The monomer–dimer gas on a three-dimensional net with coordination 6 and 8

The infinite net has sites A and B in each cell (r₁,r₂,r₃). The bonds are A–B, A–B(−1,0,0), A–B(0,−1,0), A–B(−1,−1,0), A–B(−1,0,−1), A–B(0,−1,−1), B–B(0,0,1) and their translates, where a bare letter means cell 0. Dimers cover bonds, no two sharing a site, with activity z = 2. Bound the pressure p = lim (ln Z)/N per site.

Bounds are rounded outwards (lower ones down, upper ones up), and the gaps between them come from the printed numbers.

By Heilmann–Lieb the matching polynomial's roots are real, with squares x ≤ 4(8 − 1) = 28. So p is the mean of g(x) = ½ ln(1 + 2x), whose derivatives alternate in sign. By Godsil, ⟨xᵏ⟩ counts closed walks of length 2k on the tree of self-avoiding paths.

From A, the paths of 1, 2, … steps number 6, 42, 230, 1418, 8058, and the closed walks of 2, 4, … steps 6, 6² + 6×7 = 78, 6³ + 2×6×42 + 6×7² + 230 = 1244, then 21866 and 407060.
From B, the paths of 1, 2, … steps number 8, 44, 276, 1568, 9332, and the closed walks of 2, 4, … steps 8, 8² + 6×5 + 2×7 = 108, 8³ + 2×8×44 + 6×5² + 2×7² + 276 = 1740, then 30688 and 572004.
With two rings of 3 bonds per cell, the mean first departs from that on the tree of all non-reversing paths at k = 3: 1498 − 6×2/2 = 1492.

For k = 0, 1, …, the moments mₖ = ⟨xᵏ⟩ begin 1, 7, 93, 1492, 26277, 489532, 9469746, 188202336. The means of (28 − x)xᵏ begin 21, 103, 1112, 15499, 246224, 4237150.

A Gauss, Radau or Lobatto rule replaces the spectrum by a few weighted nodes with the same moments up to order K, fixing none, one or both ends of x's range as nodes. The others are the roots of a polynomial that is orthogonal under the weight which vanishes at those ends. The rule integrates a Hermite interpolant of g, whose remainder has one sign, so rules with a node at 0 give lower bounds and the others upper bounds.
K = 1: Lobatto gives (3/4) g(0) + (1/4) g(28), so p ≥ 0.505.
   Gauss gives g(7), so p ≤ 1.355.
K = 2: Radau gives (44/93) g(0) + (49/93) g(93/7), so p ≥ 0.873.
   Radau gives (441/485) g(103/21) + (44/485) g(28) ≈ 1.0822 + 0.1834, so p ≤ 1.266.
K = 3: Lobatto gives 0.4093 g(0) + 0.55455 g(1112/103) + 0.03618 g(28) ≈ 0 + 0.864 + 0.073, so p ≥ 0.937.
   Gauss, from the roots of 44x² − 841x + 1795, gives 0.6798 g(2.448) + 0.32017 g(16.666) ≈ 0.6031 + 0.5661, so p ≤ 1.170.
K = 4: Radau, from the roots of 1795x² − 45183x + 217697, gives 0.3140 g(0) + 0.4771 g(6.493) + 0.2089 g(18.68) ≈ 0 + 0.629 + 0.381, so p ≥ 1.010.
   Radau, from the roots of 12743x² − 210943x + 359853, gives 0.6168 g(1.931) + 0.3678 g(14.62) + 0.01538 g(28) ≈ 0.488 + 0.627 + 0.031, so p ≤ 1.146.
K = 5: Lobatto, from the roots of 119951x² − 2708728x + 11194029, gives 0.2854 g(0) + 0.4548 g(5.446) + 0.2532 g(17.14) + 0.006578 g(28) ≈ 0 + 0.563 + 0.451 + 0.013, so p ≥ 1.027.
   Gauss, from the roots of 68351x³ − 2118591x² + 15898492x − 16240173, gives 0.50037 g(1.2085) + 0.35397 g(9.872) + 0.14566 g(19.92) ≈ 0.3074 + 0.5367 + 0.2702, so p ≤ 1.115.

Gaps are relative to the last row's midpoint, p ≈ 1.08.
K | p ≥ | p ≤ | gap/p
6 | 1.050 | 1.106 | 5.2%
7 | 1.056 | 1.094 | 3.5%
8 | 1.065 | 1.090 | 2.3%
9 | 1.067 | 1.085 | 1.7%
These rules and 9 exact moments took 1 s. The Mayer series begins 7 − 93 + 5968/3 − 52554 ≈ −50651, with growing terms. Over a range of z, K = 8 gives:
z | p ≥ | p ≤
1/2 | 0.6009 | 0.6027
1 | 0.8206 | 0.8287
2 | 1.065 | 1.090
4 | 1.325 | 1.381
8 | 1.595 | 1.694
20 | 1.960 | 2.130

The covered share of the sites is ρ = ⟨zx/(1 + zx)⟩. Its derivatives in x alternate too, and the rules without the top node are Padé approximants. These are the first few.
ρ ≤ 7z/(1 + 7z) ≤ 0.9334
ρ ≥ 49z/(7 + 93z) ≥ 0.5077
ρ ≤ (308z + 1795z²)/(44 + 841z + 1795z²) ≤ 0.8754
ρ ≥ (12565z + 149346z²)/(1795 + 45183z + 217697z²) ≥ 0.6464
ρ ≤ (478457z + 8473494z² + 16240173z³)/(68351 + 2118591z + 15898492z² + 16240173z³) ≤ 0.8330
K = 9 gives 0.737 ≤ ρ ≤ 0.788. The Bethe approximation, which ignores rings, gives p ≈ 1.0770, and that is not excluded by the bounds.